Barta's bound for the XY model on a polyhedron of 16 triangles and 6 quadrilaterals

For 16 spins 1/2, H = Σ (−SᵢˣSⱼˣ − SᵢʸSⱼʸ) over 36 bonds: the path 1–2–…–16, 1–4, 1–7, 2–5, 2–7, 2–8, 3–5, 4–6, 4–7, 5–8, 5–16, 6–15, 7–10, 9–11, 9–12, 9–13, 9–16, 10–15, 11–14, 11–15, 13–15, 13–16. Bound the lowest energy E with total Sᶻ = 0, and the step from E to the lowest energy with Sᶻ = 1.

Bounds are rounded outwards (lower ones down, upper ones up) unless marked “about”, and the stars' minima are rounded down. Errors and the step's range come from the printed bounds.

Every exchange element is −1/2, though the graph has odd loops, so E ≥ min Hψ/ψ for any ψ > 0 on the 12,870 configurations with 8 spins down. If a counts antiparallel bonds, ψ = 1 has Hψ/ψ = −0.5a. As a is at most 28 and averages 36×2×8×8/(16×15) = 96/5, −14 ≤ E ≤ −9.600.

Take ψ = tᵃ with t = 1.1. Exchanging an antiparallel bond's spins adds −½t^(the change in a) to the diagonal energy. The worst configuration at 12 of the 21 values of a:
a | configurations | down spins of the worst | Hψ/ψ
28 | 8 | {2,4,5,7,9,11,13,15} | −½(8t⁻² + 8t⁻³ + 12t⁻⁴) ≥ −10.410
25 | 96 | {2,4,5,7,9,11,13,14} | −½(t³ + 2t + 3t⁻¹ + 12t⁻² + 4t⁻³ + 3t⁻⁴) ≥ −10.615
23 | 704 | {2,4,5,7,10,12,13,14} | −½(5t + 7 + 4t⁻¹ + 6t⁻² + t⁻³) ≥ −10.924
21 | 1768 | {2,3,4,7,9,10,13,14} | −½(t³ + 2t² + 7t + 4 + 4t⁻¹ + 3t⁻²) ≥ −10.784
20 | 1952 | {3,4,7,8,9,10,13,14} | −½(4t² + 12t + 4) ≥ −11.020
19 | 1856 | {1,4,5,8,9,11,12,14} | −½(t⁵ + 2t³ + 4t² + 5t + 5 + 2t⁻¹) ≥ −10.716
17 | 1280 | {1,3,4,7,9,10,12,13} | −½(t⁵ + t⁴ + 3t³ + 7t² + 4t + 1) ≥ −10.469
15 | 544 | {1,3,4,7,9,10,11,12} | −½(t⁶ + 2t⁵ + 3t⁴ + 3t³ + 4t² + t + 1) ≥ −10.159
13 | 104 | {2,3,4,5,7,8,9,10} | −½(t⁶ + t⁴ + 2t³ + 3t² + 4t + 2) ≥ −7.964
11 | 32 | {1,2,4…9} | −½(t⁸ + t⁶ + t⁴ + 2t² + 3t + t⁻¹ + 2t⁻²) ≥ −6.831
9 | 16 | {2…8,10} | −½(t⁸ + 2t⁶ + 2t³ + 4t²) ≥ −6.595
4 | 2 | {1…8} | −½(4t⁸) ≥ −4.288
The other values of a give at least −10.943, so E ≥ −11.020. Raising t worsens the row a = 20, and lowering it a = 23. Numerically, those values of a hold 16% and 12% of the true state's weight.

For comparison, a star of d bonds with Sᶻ = m has its lowest level at −Δ/4 − ½√((d+1)²/4 + (Δ² − 1)m²) if |m| ≤ (d − 1)/2, where Δ = 0 is the zz coupling. Its polarized states, at Δd/4, lie higher. H is half the sum of the stars of 3, 4, 5 and 6 bonds around every site, with the minima −4/4, −½√(2.5² − 1×0.5²), −6/4 and −½√(3.5² − 1×0.5²), so E ≥ ½(−4×1 − 4×1.225 − 4×1.5 − 4×1.733) = −10.916.

The eigenvector certifies −10.08961 ≤ E ≤ −10.08960. Barta's and Rayleigh's bounds, each optimized, with parameters counted after symmetry and errors relative to that upper end:
  tᵃ (1 parameter): −10.980 (8.8%) and −9.992 (0.97%)
  a factor per bond (6 parameters): −10.671 (5.8%) and −10.011 (0.78%)
  + pairs at distance 2 (18 parameters, 0.3 s): −10.308 (2.2%) and −10.0877 (0.019%)
  + all pairs (22 parameters, 0.2 s): −10.298 (2.1%) and −10.0878 (0.018%)
Rayleigh's best t is about 1.124, and at its unrounded value Barta's bound is about −11.3.

With 7 spins down, such functions give [−10.1, −9.9361]. So by them alone the step lies between −10.1 + 10.0878 = −0.0122 and −9.9361 + 10.298 = 0.3619, which doesn't even show its sign. That sector's eigenvector certifies [−9.93746, −9.93745], and the two eigenvectors narrow the difference to [0.15214, 0.15216].